A band-filling lower bound for the infinite-U Hubbard model on the plaquette ladder at n = 1/2

Spin-½ electrons move on an infinite one-dimensional lattice with sites A, B, C and D in each cell, and the operators c are projected so that no site is doubly occupied. Each cell's bonds, with the far end's cell offset in brackets, are of three types:
  α (in plaquettes): A–B, C–D, with t = 1
  β (in plaquettes): A–C, B–D, with t = 1
  γ (between plaquettes): B–A(1), D–C(1), with t = 0.5
Each site has three bonds.

  H = −Σ_bonds t T_ij,

with T_ij = Σ_σ (c†_iσ c_jσ + h.c.) and n_i = n_i↑ + n_i↓. There are n = 1/2 electrons per site, or 2 per cell, and e is the ground-state energy per site. How well does Pauli's principle for the projected operators bound e?

Bounds are rounded outwards (lower ones down, upper ones up), and a tiny safety margin can shift even round values. Gaps and percentages come from the printed numbers.

All sites are equivalent, so a ground state averaged over lattice symmetries and spin rotations has ⟨n_iσ⟩ = 1/4. The projected operators obey {c_iσ, c†_jσ} = δ_ij (1 − n_i,−σ), so a level ε of the hopping matrix holds at most 3/4 of an electron of each spin. For any μ,
  e ≥ 0.5μ + 2 avg f(ε), with f = min(0, τ) and τ = (3/4)(ε − μ),
where avg is the mean over the levels.

At wave number k the levels solve ε⁴ − (4.5 + 2 cos k)ε² + 0.5625 + 0.5 cos k + 0.5 cos 2k = 0. Let w sum the products of t over the walks of j steps from A to each site. By j:
    1: 1 on B, C; 0.5 on B(−1). Σw² = 2.25.
    2: 2.25 on A; 2 on D; 1 on D(−1); 0.5 on A(−1), A(1). Σw² = 10.5625.
    3: 4.75 on C; 4.5 on B; 2.625 on B(−1); 1.5 on C(−1), C(1); 0.5 on B(1); 0.25 on B(−2). Σw² = 54.515625.
    4: 10.5625 on A; 10 on D; 6.5 on D(−1); 4.25 on A(−1), A(1); 2 on D(1); 1 on D(−2); 0.25 on A(−2), A(2). Σw² = 75537/256.
The moment M_j = avg ε^j is (−1)^j w at the start, and M_2j = Σw². So M_2 = 2.25, M_4 = 10.5625, M_6 = 54.515625 and M_8 = 75537/256, and odd ones vanish.

A site's |t| add up to 2.5, so x = ε/2.5 lies in [−1, 1], and any polynomial p(x) ≤ f there gives a bound. It suffices that p ≤ 0 and p ≤ τ, which exact root isolation confirms. The mean of x^j is M_j/2.5^j, shown rounded where it is long.
  μ = −0.5: τ = 0.75ε + 0.375, p = −0.741x² + 0.641x − 0.139, and −0.25 + 2(−0.139 − 0.741 × 0.36) gives e ≥ −1.0616.
  μ = −0.5: τ = 0.75ε + 0.375, p = 0.518x⁴ + 0.299x³ − 1.224x² + 0.451x − 0.045, and −0.25 + 2(−0.045 − 1.224 × 0.36 + 0.518 × 0.2704) gives e ≥ −0.9412.
  μ = −0.5: τ = 0.75ε + 0.375, p = −0.731x⁶ − 0.558x⁵ + 1.526x⁴ + 1.009x³ − 1.551x² + 0.279x − 0.015, and −0.25 + 2(−0.015 − 1.551 × 0.36 + 1.526 × 0.2704 − 0.731 × 0.22330) gives e ≥ −0.8980.
For the last, with each entry rounded from its exact value:
ε | τ | f | p
−2.5 | −1.500 | −1.500 | −1.501
−1.875 | −1.031 | −1.031 | −1.037
−1.25 | −0.563 | −0.563 | −0.567
−0.625 | −0.094 | −0.094 | −0.191
0 | 0.375 | 0 | −0.015
0.625 | 0.844 | 0 | −0.021
1.25 | 1.313 | 0 | −0.071
1.875 | 1.781 | 0 | −0.032
2.5 | 2.250 | 0 | −0.041

Upper bounds come from trial states. Uncorrelated sites, filled at random, have energy 0. A Fermi sea with one fixed spin direction on each site (a net spin of 0.25 per site) gives e ≤ −0.5945. Matrix-product states of bond dimension 16 and 40 give e ≤ −0.7266 and −0.7270. A gap is the distance from a lower bound to −0.7270, relative to the energy 0.7270 gained over the uncorrelated sites.

Higher degrees use longer walks:
highest degree allowed | μ | lower bound | gap | seconds
2 | −0.5 | −1.0616 | 46% | 0.2
4 | −0.5 | −0.9412 | 29% | 0.1
6 | −0.5 | −0.8980 | 24% | 0.1
8 | −0.42 | −0.8762 | 21% | 0.2
12 | −0.42 | −0.8570 | 18% | 0.2
16 | −0.4 | −0.8441 | 16% | 0.3
24 | −0.41 | −0.8368 | 15% | 0.6

Without the projection, the degree-24 bound on the free band is −1.0319, a gap of 42%. The table's last row closes 64% of that.

Anderson's bound instead spreads one cell of H − μN over equivalent terms of an operator h on the sites A0 B0 C0 D0 A1 C1, numbered from 1, and takes its lowest level over all particle numbers. Sites are named by position, so B1 is site B of cell 1. The best weights, at μ = 0.1, round to
  h = −2(T_12 + T_34)/2 − 0.53 T_13 − 1.42 T_24 − 0.05 T_56 − (T_25 + T_46)/2 − 0.13(n_1 + n_3)/2 − 0.22(n_2 + n_4)/2 − 0.05(n_5 + n_6)/2.
With 0, 1, 2, … electrons the lowest levels are about 0.00, −2.25, −3.175, −3.198, −3.192, −2.46, −0.40. The proved minimum gives e ≥ [−3.1981 + 0.1 × 2]/4 ≥ −0.7496. A separate certificate, not shown, has less rounded coefficients, and its own minimum over all particle numbers gives −0.7495.
Below, n varies, and new upper bounds are from mean-field states.
n | no projection | degree 24 | cluster | upper bound
1/8 | −0.3089 | −0.3083 | −0.3126 | −0.2960
1/4 | −0.5935 | −0.5840 | −0.5617 | −0.5158
1/2 | −1.0319 | −0.8368 | −0.7495 | −0.7270
3/4 | −1.1478 | −0.7278 | −0.5418 | −0.5158
7/8 | −1.1837 | −0.5341 | −0.3126 | −0.2960
The cluster beats the degree-24 bound at n = 1/4, 1/2, 3/4 and 7/8.

Result: −0.7495 ≤ e ≤ −0.7270, a gap of 3.1%. The lower bound comes from the separate certificate for the cluster. The best mean-field energy found, −0.5945, is too high by 0.1325 to 0.1550.